Testing the largest local energy for a sextic potential in three dimensions

(a) A particle in three dimensions has H = −∇² + V with V = 9r⁶ + r⁴ − r²/4 (ħ²/2m = 1). E₀ is its lowest energy with angular momentum ℓ = 1. Writing ψ = rYf(r), with Y a spherical harmonic, makes f a radial function in 5 dimensions, with ∇²f = f″ + 4f′/r and weight r⁴. Let φ > 0 stand for f and have −φ′/φ = W, where W = −4r³. Prove or refute the claim E₀ ≤ sup Hφ/φ.
(b) As in (a), with V = 9r⁶ + r⁴ − 9r².

Bounds are rounded outwards (lower ones down, upper ones up). Gaps and percentages come from the rounded numbers as printed.

(a) The local energy is U = Hφ/φ = V + div W − W², where div W = W′ + 4W/r. Here
  div W = −28r² and W² = 16r⁶
  U = −7r⁶ + r⁴ − 113r²/4
  −U = 7r²(r² − 1/14)² + 395r²/14 ≥ 0
so sup U ≤ 0. That would bound E₀ if φ were a trial state, but it is not normalizable.

The other half of Barta's inequality, E₀ ≥ inf U, holds for any other W too, and needs no decay. With W = ar, U = 9r⁶ + r⁴ − (a² + 1/4)r² + 5a, and inf U is largest near a = 3.68. For W = 4r,
  div W = 20 and W² = 16r²
  U = 9r⁶ + r⁴ − 65r²/4 + 20
  U − 12 = 9r⁶ + r⁴ − 65r²/4 + 8 = (r² − 3/4)²(9r² + 128/9) + 5r⁴/18 + r²/48 ≥ 0
so E₀ ≥ 12. That exceeds 0, so the claim is false.

Upper bound. The state f = e^(−ar²/2) has ⟨rⁿ⁺²⟩/⟨rⁿ⟩ = (n + 5)/(2a), and kinetic energy 5a/2. So ⟨H⟩ = 5a/2 + 2835/(8a³) + 35/(4a²) − 5/(8a), which has a minimum near a = 4.61, and a = 5 gives E₀ ≤ 25/2 + 567/200 + 7/20 − 1/8 = 389/25 < 15.6.

So 12.0 ≤ E₀ ≤ 15.6, a gap of 24% of the height above the bottom of the well (15.0). Numerically (uncertified) E₀ ≈ 14.95. On the same scale the lower bound misses it by 20%, and the upper by 4.3%.

(b) Here
  div W = −28r² and W² = 16r⁶
  U = −7r⁶ + r⁴ − 37r²
  −U = 7r²(r² − 2)² + 27r⁴ + 9r² ≥ 0
so sup U ≤ 0. That would bound E₀ if φ were a trial state, but it is not normalizable.

With W = ar, U = 9r⁶ + r⁴ − (a² + 9)r² + 5a, and inf U is largest near a = 3.13. For W = 3r,
  div W = 15 and W² = 9r²
  U = 9r⁶ + r⁴ − 18r² + 15
  U − 17/3 = 9r⁶ + r⁴ − 18r² + 28/3 = 9r²(r² − 2/3)² + 13(r² − 11/13)² + 1/39 ≥ 0
so E₀ ≥ 17/3 > 5.66. That exceeds 0, so the claim is false.

Upper bound. Take f = (1 + 4r²)χ with χ = e^(−3r²), so that f′/χ = 2r − 24r³. Averaging over the normalized χ², ⟨rⁿ⁺²⟩/⟨rⁿ⟩ = (n + 5)/12, so ⟨r²⟩ = 5/12, ⟨r⁴⟩ = 35/144, ⟨r⁶⟩ = 35/192, ⟨r⁸⟩ = 385/2304 and ⟨r¹⁰⟩ = 5005/27648. Then
  norm = ⟨16r⁴ + 8r² + 1⟩ = 35/9 + 10/3 + 1 = 74/9
  kinetic = ⟨576r⁶ − 96r⁴ + 4r²⟩ = 105 − 70/3 + 5/3 = 250/3
  potential = ⟨144r¹⁰ + 88r⁸ − 127r⁶ − 71r⁴ − 9r²⟩ = 5005/192 + 4235/288 − 4445/192 − 2485/144 − 15/4 = −325/96
and E₀ ≤ (250/3 − 325/96)/(74/9) = 23025/2368 < 9.73.

So 5.66 ≤ E₀ ≤ 9.73, a gap of 32% of the height above the bottom of the well (12.7). Numerically (uncertified) E₀ ≈ 9.566. On the same scale the lower bound misses it by 31%, and the upper by 1.3%.